Bounds on the spin states of ions of spin 1/2 and 1 joined by two ligands at 90°

The cluster has seven orbitals and 11 electrons, with model parameters in eV:
- ion A: orbital d₁ at ε = 0; U = 3
- ligands L and M: orbitals x and y at ε = −8; U = 4, J = 0.8
- ion B: orbitals d₁ and d₂ at ε = −2; U = 3, J = 0.5
Each atom has Σ εᵢnᵢ + U Σ nᵢ↑nᵢ↓, plus Kanamori's (U − 5J/2)nᵢnⱼ − 2J Sᵢ·Sⱼ + J(c†ᵢ↑c†ᵢ↓cⱼ↓cⱼ↑ + h.c.) for each pair of its orbitals. The hopping −t Σσ (c†ᵢσ cⱼσ + h.c.) has t = 0.71 for A(d₁)–L(x), A(d₁)–L(y), B(d₁)–L(y), A(d₁)–M(x), A(d₁)–M(y) and B(d₁)–M(y); t = −0.71 for B(d₁)–L(x) and B(d₁)–M(x).

E(S) is this finite model's lowest energy with total spin S, measured from −34.5 eV, the rounded minimum without hopping. Which spin is lowest, and how much of the Hilbert space does a proof need?

Bounds are rounded outwards (lower ones down, upper ones up, after a tiny safety margin that can shift even round values). Differences and percentages come from the printed numbers.

Write n(s) for an atom with n electrons and spin s. The atomic multiplets used below are
- A: 0(0) at 0; 1(1/2) at 0; 2(0) at 3
- L and M: 2(1) at −14.4; 2(0) at −12.8 and −11.2; 3(1/2) at −16; 4(0) at −16
- B: 1(1/2) at −2; 2(1) at −2.5; 2(0) at −1.5; 3(1/2) at 0.5

Sort the states of spin S into classes by the multiplet on each atom, merging classes that differ by a symmetry of the bond pattern. If a state's parts have lengths xₖ, then ⟨H⟩ ≥ Σ fₖxₖ² − 2Σ τₖₗxₖxₗ, where fₖ is class k's atomic energy and τₖₗ, for l < k, is the norm of the hopping between two classes. So this comparison matrix's lowest eigenvalue bounds E(S) from below. H also conserves the parity of the electron count in each of {A(d₁), L(x), L(y), M(x), M(y), B(d₁)} and B(d₂), so each parity sector can have its own matrix, and E(S) is at least the least of their bounds. Numerically a lowest state lies in (even, odd) for S = 1/2 and 3/2. There the matrix has 11 classes for S = 1/2 and five classes for S = 3/2.

class | A L M B | f | τ to earlier rows, S = 1/2 | τ to earlier rows, S = 3/2 | x² at the bound, S = 3/2 | true weight
1 | 1(1/2) 4(0) 4(0) 2(1) | 0 | – | – | 0.721 | 0.751
2 | 1(1/2) 4(0) 4(0) 2(0) | 1 | – | no such state | – | –
3 | 0(0) 4(0) 4(0) 3(1/2) | 3 | – | no such state | – | –
4 | 1(1/2) 4(0) 3(1/2) 3(1/2) | 3 | 1.42 to 1, 1.42 to 2, 2.01 to 3 | 1.42 to 1 | 0.126 | 0.117
5 | 2(0) 4(0) 3(1/2) 2(1) | 3 | 1.42 to 1 | 1.42 to 1 | 0.126 | 0.117
6 | 2(0) 4(0) 4(0) 1(1/2) | 3.5 | 1.74 to 5 | no such state | – | –
7 | 2(0) 4(0) 3(1/2) 2(0) | 4 | 1.42 to 2, 1.00 to 6 | no such state | – | –
8 | 2(0) 3(1/2) 3(1/2) 3(1/2) | 6 | 1.42 to 4, 1.23 to 5, 1.23 to 7 | 1.42 to 4, 1.42 to 5 | 0.020 | 0.009
9 | 2(0) 4(0) 2(1) 3(1/2) | 7.6 | 1.00 to 4, 0.502 to 5, 0.870 to 7 | 1.00 to 4, 1.00 to 5 | 0.007 | 0.006
10 | 2(0) 4(0) 2(0) 3(1/2) | 9.2 | 1.00 to 4, 0.870 to 5, 0.502 to 7 | no such state | – | –
11 | 2(0) 4(0) 2(0) 3(1/2) | 10.8 | 1.00 to 4, 0.870 to 5, 0.502 to 7 | no such state | – | –

With their entries unrounded, the matrices' lowest eigenvalues are at least −1.7486 and −1.1873. Next, keep all states below a cut in f. Alone they give an upper bound. Keeping their coupling to the rest, whose own block is replaced by floors from its comparison matrix, gives a lower bound. For S = 3/2 the cuts keep 1, 1, 13 and 31 of 35 states. The last row is a verified diagonalization, and the others took 0.2 s in all.

method | E(1/2) | E(3/2)
classes by charge alone | ≥ −2.0841 | ≥ −1.2450
classes by multiplet | ≥ −2.1792 | ≥ −1.2450
classes by multiplet and parity | ≥ −1.7486 | ≥ −1.1873
cut at 1 eV | [−1.749, 0.001] | [−1.188, 0.001]
cut at 3 eV | [−1.749, 0.001] | [−1.188, 0.001]
cut at 6 eV | [−1.113, −1.006] | [−1.119, −1.006]
cut at 10 eV | [−1.1127, −1.1126] | [−1.1189, −1.1188]
all states | [−1.11265, −1.11264] | [−1.11887, −1.11886]

For S = 3/2 the multiplet bound in the sector shown misses the last row's upper end by 0.06844 eV, or 6.1% of |E(3/2)|, which measures the gain from hopping. Making the true state's couplings between classes all negative changes nothing, so the slack comes from its parts not attaining the norms and floors. Finer classes needn't help: for S = 1/2, splitting the charge classes by multiplet lowers the bound. The ground state is a quartet, and the doublet is 6.21 to 6.23 meV higher. Given its upper bound, the rows down to the cut at 6 eV already exclude the other spin shown. Comparing the bounds by multiplet and parity with each other would wrongly favour S = 1/2.

With every hopping scaled, the bound by multiplet and parity and a numerical eigenvector give these brackets.

factor | E(1/2) | E(3/2) | width/|E(3/2)|
0.25 | [−0.0873, −0.0827] | [−0.08331, −0.08275] | 0.68%
0.5 | [−0.387, −0.316] | [−0.3251, −0.3176] | 2.4%
1.5 | [−3.771, −2.290] | [−2.370, −2.180] | 8.7%
2 | [−6.341, −4.081] | [−3.716, −3.374] | 10%